Casimir bounds for spins 1 on a 9-site fragment of the triangular lattice

All 9 sites have spin s = 1. H = Σ J Sᵢ·Sⱼ over 15 bonds:
J = 1 on 1–2, 1–4, 1–5, 2–3, 2–5, 2–6, 3–6, 3–7, 4–5, 4–8, 5–6, 5–8, 6–7, 6–9, 7–9
Bound E₀, the lowest of its 19,683 energies, by splitting H into solvable pieces.

Bounds are rounded outwards (lower ones down, upper ones up). Gaps, the slack and its shares come from the printed numbers.

If H is a sum of pieces, E₀ is at least the sum of their lowest eigenvalues. S(A) sums the spins on the sites A, so S(A)² = Σ s(s+1) + 2Σ Sᵢ·Sⱼ. Two such spins of sizes a and b, coupled to c (written a ⊗ b → c), have S(A)·S(B) = [c(c+1) − a(a+1) − b(b+1)]/2. Images are under (1 3)(4 7)(5 6)(8 9).

Minimizing each bond, E₀ ≥ −15×1×(1 + 1) = −30. That would need S₅·S(1,2,4,6,8) = −5×2 = −10, below its minimum −6.

A star is a site with some of its neighbours. A linear program shares the couplings among stars:
  0.5 S₅·S(1,2,4,6,8) ≥ −0.5×1×(5 + 1) = −3; likewise S₆·S(2,3,5,7,9)
  0.5 S₂·S(1,3,5,6) ≥ −0.5×1×(4 + 1) = −2.5
  0.5 S₁·S(2,4,5) ≥ −0.5×1×(3 + 1) = −2; likewise S₃·S(2,6,7)
  0.5 S₄·S(1,5,8) ≥ −0.5×1×(3 + 1) = −2; likewise S₇·S(3,6,9)
  0.5 S₈·S(4,5) ≥ −0.5×1×(2 + 1) = −1.5; likewise S₉·S(6,7)
Pairs in several pieces get their full J: 2×0.5 = 1 on 1–2, 1–4, 1–5, 2–5, 4–5, 4–8, 5–6, 5–8 (and pairs equivalent by symmetry). So E₀ ≥ −2×3 − 2.5 − 2×2 − 2×2 − 2×1.5 = −19.5. No weights do better: ⟨Sᵢ·Sⱼ⟩ = −1.5 on 1–2, 1–4, 2–3, 3–7, 4–8, 5–6, 5–8, 6–9, 7–9; −1 on 1–5, 2–5, 2–6, 3–6, 4–5, 6–7 obeys all such inequalities at this energy. But it makes S(4,5,8)² = 6 + 2×(−1 − 2×1.5) = −2, below its minimum 0.

Adding triangles:
  S₁·S(2,4,5) ≥ −1×(3 + 1) = −4; likewise S₃·S(2,6,7)
  0.5 S(2,5,6)² ≥ 0
  0.5 S(4,5,8)² ≥ 0; likewise S(6,7,9)²
Subtract the squares' s(s+1) terms, 4.5×2 = 9. So E₀ ≥ −2×4 − 9 = −17. Bicliques such as S(1,5)·S(2,4) gain nothing.

S(A)², S(B)² and S(A)·S(B) commute, so mixed pieces are solvable too, bonded or not:
  S₁·S(2,4,5) + 0.25 S(2,4,5)² is least at 1 ⊗ 2 → 1: (−3) + 0.25×6 = −1.5 [2 images]
  0.375 S₅·S(2,6,8) + 0.0625 S(2,6,8)² is least at 1 ⊗ 3 → 2: 0.375×(−4) + 0.0625×12 = −0.75 [2 images]
  0.625 S₈·S(4,5) + 0.25 S(4,5)² is least at 1 ⊗ 1 → 0: 0.625×(−2) + 0.25×2 = −0.75 [2 images]
  −0.5 S₂·S₄ ≥ −0.5×1×1 = −0.5; likewise S₂·S₇
  −0.125 S₂·S₈ ≥ −0.125×1×1 = −0.125; likewise S₂·S₉
  0.375 S₄·S₈ ≥ −0.375×1×(1 + 1) = −0.75; likewise S₇·S₉
  0.25 S₅·S₆ ≥ −0.25×1×(1 + 1) = −0.5
  −0.125 S₅·S₉ ≥ −0.125×1×1 = −0.125; likewise S₆·S₈
Pairs in several pieces get their full J: 0.5 − 0.5 = 0 on 2–4; 0.5 + 0.375 + 0.125 = 1 on 2–5; 0.125 − 0.125 = 0 on 2–8, 5–9; 2×0.5 = 1 on 4–5; 0.625 + 0.375 = 1 on 4–8, 5–8; 2×0.375 + 0.25 = 1 on 5–6 (and pairs equivalent by symmetry). Subtract the squares' s(s+1) terms, 2.875×2 = 5.75. So E₀ ≥ −2×1.5 − 2×0.75 − 2×0.75 − 2×0.5 − 2×0.125 − 2×0.75 − 0.5 − 2×0.125 − 5.75 = −15.25.

Any state's mean energy bounds E₀ from above. A collinear state with 2, 4, 5, 7 down frustrates 2–5, 3–6, 4–5, 6–9 and gives −11×1 + 4×1 = −7. In a coupled state Sᵢ acts as gᵢS(A) (projection theorem), with g = 1 at first. Joining A to B adds the energy K times the product S(A)·S(B), where K = Σ J gᵢgⱼ over the bonds between them:
  Align S(1,8) to 2: g = 1/2.
  Align S(3,9) to 2: g = 1/2.
  S(3,9) with S₇, 2 ⊗ 1 → 1: product (2 − 6 − 2)/2 = −3, K = 2×1×(1/2) = 1, energy −3; g scales by (6 − 3)/2 = 3/2 and −1/2.
  S(3,7,9) with S₅, 1 ⊗ 1 → 2: product (6 − 2 − 2)/2 = 1, K = 0, energy 0; g scales by 1/2 and 1/2.
  S₂ with S(3,5,7,9), 1 ⊗ 2 → 2: product (6 − 2 − 6)/2 = −1, K = 1×(3/8) + 1×(1/2) = 0.875, energy −0.875; g scales by (2 − 1)/6 = 1/6 and 5/6.
  S(2,3,5,7,9) with S₆, 2 ⊗ 1 → 1: product (2 − 6 − 2)/2 = −3, K = 1×(1/6) + 2×1×(5/16) + 1×(5/12) + 1×(−5/24) = 1, energy −3; g scales by (6 − 3)/2 = 3/2 and −1/2.
  S(2,3,5,6,7,9) with S₄, 1 ⊗ 1 → 2: product (6 − 2 − 2)/2 = 1, K = 1×(5/8) = 0.625, energy 0.625; g scales by 1/2 and 1/2.
  S(1,8) with S(2…7,9), 2 ⊗ 2 → 0: product (0 − 6 − 6)/2 = −6, K = 1×(1/8)×(1/2) + 2×1×(1/2)×(1/2) + 2×1×(5/16)×(1/2) = 0.875, energy −5.25.
So E₀ ≤ −2×3 − 0.875 + 0.625 − 5.25 = −11.5, with S = 0.

method | certified E₀ | relative gap to −12.319
15 bonds | ≥ −30.000 | 144%
+ 81 stars | ≥ −19.500 | 58%
+ 7 triangles | ≥ −17.000 | 38%
+ 6 bicliques | ≥ −17.000 | 38%
15 pieces as above | ≥ −15.250 | 24%
best mixed pieces found (0.3 s) | ≥ −13.181 | 7.0%
SDP, ⟨O†O⟩ ≥ 0 for O linear in the spins (20 moments, <0.1 s) | ≥ −16.854 | 37%
SDP, O quadratic (366 moments, 0.3 s) | ≥ −12.591 | 2.2%
collinear | ≤ −7.000 | 43%
coupled | ≤ −11.500 | 6.6%
diagonalization (blocks ≤ 750, 0.4 s) | −12.320 to −12.319 | 0

Uncertified ⟨Sᵢ·Sⱼ⟩, averaged over images, in the ground state (coupled state in brackets): −1.097 (−0.375) on 1–2, −1.412 (−1.500) on 1–4, −0.649 (−0.938) on 1–5, −0.243 (−0.500) on 2–5, 0.415 (0.625) on 4–5, −1.358 (−1.500) on 4–8, −1.249 (−1.250) on 5–6, −1.192 (−0.938) on 5–8. The last split's slack, −12.319 + 15.25 = 2.931, divides among its pieces by how far their means in that state (from unrounded correlations) exceed their minima:
piece | mean | minimum | share with images
0.625 S₈·S(4,5) + 0.25 S(4,5)² | −0.386 | −0.75 | 25%
S₁·S(2,4,5) + 0.25 S(2,4,5)² | −1.22 | −1.5 | 19%
0.375 S₄·S₈ | −0.51 | −0.75 | 16%
−0.125 S₂·S₈ | 0.045 | −0.125 | 12%
−0.5 S₂·S₄ | −0.35 | −0.5 | 10%
0.375 S₅·S(2,6,8) + 0.0625 S(2,6,8)² | −0.616 | −0.75 | 9%
0.25 S₅·S₆ | −0.31 | −0.5 | 6%
−0.125 S₅·S₉ | −0.092 | −0.125 | 2%
Rounding makes the shares total 99%.

Diagonalization finds S = 0 for the ground state. It puts other total spins, led by 1, above −11.772, so at least 0.547 higher.